Anticommuting sets for an Ising–XXZ model on two squares that share a corner

Each site has a spin ½ with Pauli matrices X, Y, Z, and a string is a product of these. Enclose the lowest eigenvalue E₀ of
  (a) H = −3Z₁Z₂ − 3Z₁Z₃ − Z₂Z₄ − Z₃Z₄ − Z₄Z₅ − Z₄Z₆ − 3Z₅Z₇ − 3Z₆Z₇ + X₁X₂ + Y₁Y₂ + 2X₄X₅ + 2Y₄Y₅
  (b) H = 4Z₁Z₂ + Z₁Z₃ + 4Z₂Z₄ + 4Z₃Z₄ + 4Z₄Z₅ + Z₄Z₆ + Z₅Z₇ + Z₆Z₇ + 2X₃X₄ + 2Y₃Y₄ + 3X₅X₇ + 3Y₅Y₇
  (c) H = 2Z₁Z₂ + 2Z₁Z₃ + Z₂Z₄ + Z₃Z₄ + Z₄Z₅ + Z₄Z₆ + 2Z₅Z₇ + 2Z₆Z₇ + X₁X₃ + Y₁Y₃ + X₄X₆ + Y₄Y₆

Bounds are rounded outwards (lower ones down, upper ones up). Percentages come from the rounded numbers as printed.

(a) Giving each term its own lowest eigenvalue, E₀ ≥ −22. These terms anticommute:
  Z₁Z₃ with X₁X₂, Y₁Y₂
  Z₂Z₄ with X₁X₂, Y₁Y₂, X₄X₅, Y₄Y₅
  Z₃Z₄ with X₄X₅, Y₄Y₅
  Z₄Z₆ with X₄X₅, Y₄Y₅
  Z₅Z₇ with X₄X₅, Y₄Y₅
A sum Σ aP of mutually anticommuting strings squares to Σ a², so it is at least −√(Σ a²). Splitting the terms into such groups,
  X₁X₂ − 3Z₁Z₃ ≥ −√(1 + 9) = −√10
  Y₁Y₂ − Z₂Z₄ ≥ −√(1 + 1) = −√2
  2X₄X₅ − Z₄Z₆ ≥ −√(4 + 1) = −√5
  2Y₄Y₅ − 3Z₅Z₇ ≥ −√(4 + 9) = −√13
  −3Z₁Z₂ − Z₃Z₄ − Z₄Z₅ − 3Z₆Z₇ ≥ −8 (term by term)
and E₀ ≥ −8 − √2 − √5 − √10 − √13 ≥ −18.4182.

Putting a = ⟨P⟩ gives Σ⟨P⟩² ≤ 1 on any such set. These inequalities can be added with weights, even where the sets overlap. The weighted sets
  5 × {Z₁Z₂}
  3 × {Z₁Z₃, X₁X₂}
  3 × {Z₁Z₃, Y₁Y₂}
  2 × {Z₂Z₄, X₄X₅}
  2 × {Z₃Z₄, X₄X₅}
  2 × {Z₄Z₅}
  2 × {Z₄Z₆, X₄X₅}
  6 × {Z₅Z₇, Y₄Y₅}
  5 × {Z₆Z₇}
add up to 5⟨Z₁Z₂⟩² + 6⟨Z₁Z₃⟩² + 2⟨Z₂Z₄⟩² + 2⟨Z₃Z₄⟩² + 2⟨Z₄Z₅⟩² + 2⟨Z₄Z₆⟩² + 6⟨Z₅Z₇⟩² + 5⟨Z₆Z₇⟩² + 3⟨X₁X₂⟩² + 3⟨Y₁Y₂⟩² + 6⟨X₄X₅⟩² + 6⟨Y₄Y₅⟩² ≤ 30. By Cauchy–Schwarz, with each squared coupling divided by its coefficient in that sum,
  ⟨H⟩² ≤ 30·(9/5 + 9/6 + 1/2 + 1/2 + 1/2 + 1/2 + 9/6 + 9/5 + 1/3 + 1/3 + 4/6 + 4/6) = 318,
so E₀ ≥ −√318 ≥ −17.8326.

For an upper bound, take the uniform mixture with Z₁Z₂ = Z₁Z₃ = Z₃Z₄ = Z₄Z₅ = Z₅Z₇ = Z₆Z₇ = 1. Only products of the fixed strings have nonzero means, so ⟨Z₂Z₄⟩ = ⟨Z₄Z₆⟩ = 1, ⟨X₁X₂⟩ = ⟨Y₁Y₂⟩ = ⟨X₄X₅⟩ = ⟨Y₄Y₅⟩ = 0. This gives ⟨H⟩ = −3 − 3 − 1 − 1 − 1 − 1 − 3 − 3 = −16.

Hence −17.8326 ≤ E₀ ≤ −16, a gap of 11% of the trial energy's depth below the spectrum's mean (at 0). Numerically (uncertified) E₀ ≈ −16.0000, so the lower bound has all of the slack.

(b) Term by term, E₀ ≥ −30. These terms anticommute:
  Z₁Z₃ with X₃X₄, Y₃Y₄
  Z₂Z₄ with X₃X₄, Y₃Y₄
  Z₄Z₅ with X₃X₄, Y₃Y₄, X₅X₇, Y₅Y₇
  Z₄Z₆ with X₃X₄, Y₃Y₄
  Z₆Z₇ with X₅X₇, Y₅Y₇
Grouping the terms,
  2X₃X₄ + 4Z₂Z₄ ≥ −√(4 + 16) = −2√5
  2Y₃Y₄ + Z₄Z₆ ≥ −√(4 + 1) = −√5
  4Z₄Z₅ + 3X₅X₇ ≥ −√(16 + 9) = −5
  Z₆Z₇ + 3Y₅Y₇ ≥ −√(1 + 9) = −√10
  4Z₁Z₂ + Z₁Z₃ + 4Z₃Z₄ + Z₅Z₇ ≥ −10 (term by term)
and E₀ ≥ −15 − 3√5 − √10 ≥ −24.8705.

The weighted sets
  3 × {Z₁Z₂}
  3 × {Z₂Z₄, X₃X₄}
  3 × {Z₃Z₄}
  1 × {Z₁Z₃, Y₃Y₄}
  1 × {Z₂Z₄, Y₃Y₄}
  1 × {Z₄Z₆, Y₃Y₄}
  3 × {Z₄Z₅, X₅X₇}
  1 × {Z₅Z₇}
  2 × {Z₄Z₅, Y₅Y₇}
  1 × {Z₆Z₇, Y₅Y₇}
add up to 3⟨Z₁Z₂⟩² + ⟨Z₁Z₃⟩² + 4⟨Z₂Z₄⟩² + 3⟨Z₃Z₄⟩² + 5⟨Z₄Z₅⟩² + ⟨Z₄Z₆⟩² + ⟨Z₅Z₇⟩² + ⟨Z₆Z₇⟩² + 3⟨X₃X₄⟩² + 3⟨Y₃Y₄⟩² + 3⟨X₅X₇⟩² + 3⟨Y₅Y₇⟩² ≤ 19. By Cauchy–Schwarz,
  ⟨H⟩² ≤ 19·(16/3 + 1 + 16/4 + 16/3 + 16/5 + 1 + 1 + 1 + 4/3 + 4/3 + 9/3 + 9/3) = 8702/15,
so E₀ ≥ −24.0860.

For an upper bound, take these blocks side by side (unnormalized, with Z = 1 on ↑):
  |↑⟩ on site 1, with ⟨Z₁⟩ = 1
  |↓↑↓⟩ − 4|↓↓↑⟩ on sites 2, 3 and 4, with ⟨Z₂⟩ = ⟨Z₃Z₄⟩ = −1, ⟨Z₃⟩ = ⟨Z₂Z₄⟩ = −15/17, ⟨Z₄⟩ = 15/17, ⟨X₃X₄⟩ = ⟨Y₃Y₄⟩ = −8/17
  |↑↓↓⟩ − 2|↓↓↑⟩ on sites 5, 6 and 7, with ⟨Z₅⟩ = ⟨Z₆Z₇⟩ = −3/5, ⟨Z₆⟩ = ⟨Z₅Z₇⟩ = −1, ⟨X₅X₇⟩ = ⟨Y₅Y₇⟩ = −4/5
A term's mean is the product of its parts' means in the blocks. This gives ⟨H⟩ = 4·(−1) − 15/17 + 4·(−15/17) + 4·(−1) + 4·(15/17)·(−3/5) + (15/17)·(−1) − 1 − 3/5 + 2·(−8/17) + 2·(−8/17) + 3·(−4/5) + 3·(−4/5) = −2014/85 ≤ −23.6941.

Hence −24.0860 ≤ E₀ ≤ −23.6941, a gap of 1.7% of the trial energy's depth below the spectrum's mean (at 0). Numerically E₀ ≈ −23.7848, so the lower bound has 77% of the slack.

(c) Term by term, E₀ ≥ −16. These terms anticommute:
  Z₁Z₂ with X₁X₃, Y₁Y₃
  Z₂Z₄ with X₄X₆, Y₄Y₆
  Z₃Z₄ with X₁X₃, Y₁Y₃, X₄X₆, Y₄Y₆
  Z₄Z₅ with X₄X₆, Y₄Y₆
  Z₆Z₇ with X₄X₆, Y₄Y₆
Grouping the terms,
  2Z₁Z₂ + X₁X₃ ≥ −√(4 + 1) = −√5
  Y₁Y₃ + Z₃Z₄ ≥ −√(1 + 1) = −√2
  Z₄Z₅ + X₄X₆ ≥ −√(1 + 1) = −√2
  Y₄Y₆ + 2Z₆Z₇ ≥ −√(1 + 4) = −√5
  2Z₁Z₃ + Z₂Z₄ + Z₄Z₆ + 2Z₅Z₇ ≥ −6 (term by term)
and E₀ ≥ −6 − 2√2 − 2√5 ≥ −13.3006.

The weighted sets
  3 × {Z₁Z₂, X₁X₃}
  4 × {Z₁Z₃}
  1 × {Z₁Z₂, Y₁Y₃}
  2 × {Z₃Z₄, Y₁Y₃}
  2 × {Z₂Z₄, X₄X₆}
  2 × {Z₄Z₅, X₄X₆}
  2 × {Z₄Z₆}
  4 × {Z₅Z₇}
  4 × {Z₆Z₇, Y₄Y₆}
add up to 4⟨Z₁Z₂⟩² + 4⟨Z₁Z₃⟩² + 2⟨Z₂Z₄⟩² + 2⟨Z₃Z₄⟩² + 2⟨Z₄Z₅⟩² + 2⟨Z₄Z₆⟩² + 4⟨Z₅Z₇⟩² + 4⟨Z₆Z₇⟩² + 3⟨X₁X₃⟩² + 3⟨Y₁Y₃⟩² + 4⟨X₄X₆⟩² + 4⟨Y₄Y₆⟩² ≤ 24. By Cauchy–Schwarz,
  ⟨H⟩² ≤ 24·(4/4 + 4/4 + 1/2 + 1/2 + 1/2 + 1/2 + 4/4 + 4/4 + 1/3 + 1/3 + 1/4 + 1/4) = 172,
so E₀ ≥ −2√43 ≥ −13.1149.

For an upper bound, take these blocks side by side:
  3|↑↓↓⟩ − |↓↓↑⟩ on sites 1, 2 and 3, with ⟨Z₂⟩ = ⟨Z₁Z₃⟩ = −1, ⟨Z₃⟩ = ⟨Z₁Z₂⟩ = −4/5, ⟨X₁X₃⟩ = ⟨Y₁Y₃⟩ = −3/5
  5|↑↓⟩ − |↓↑⟩ on sites 4 and 6, with ⟨Z₄⟩ = 12/13, ⟨Z₆⟩ = −12/13, ⟨X₄X₆⟩ = ⟨Y₄Y₆⟩ = −5/13, ⟨Z₄Z₆⟩ = −1
  |↓↑⟩ on sites 5 and 7, with ⟨Z₅⟩ = ⟨Z₅Z₇⟩ = −1, ⟨Z₇⟩ = 1
This gives ⟨H⟩ = 2·(−4/5) + 2·(−1) + (−1)·(12/13) + (−4/5)·(12/13) + (12/13)·(−1) − 1 + 2·(−1) + 2·(−12/13) − 3/5 − 3/5 − 5/13 − 5/13 = −13.

Hence −13.1149 ≤ E₀ ≤ −13, a gap of 0.88% of the trial energy's depth below the spectrum's mean (at 0). Numerically E₀ ≈ −13.0066, so the lower bound has 94% of the slack.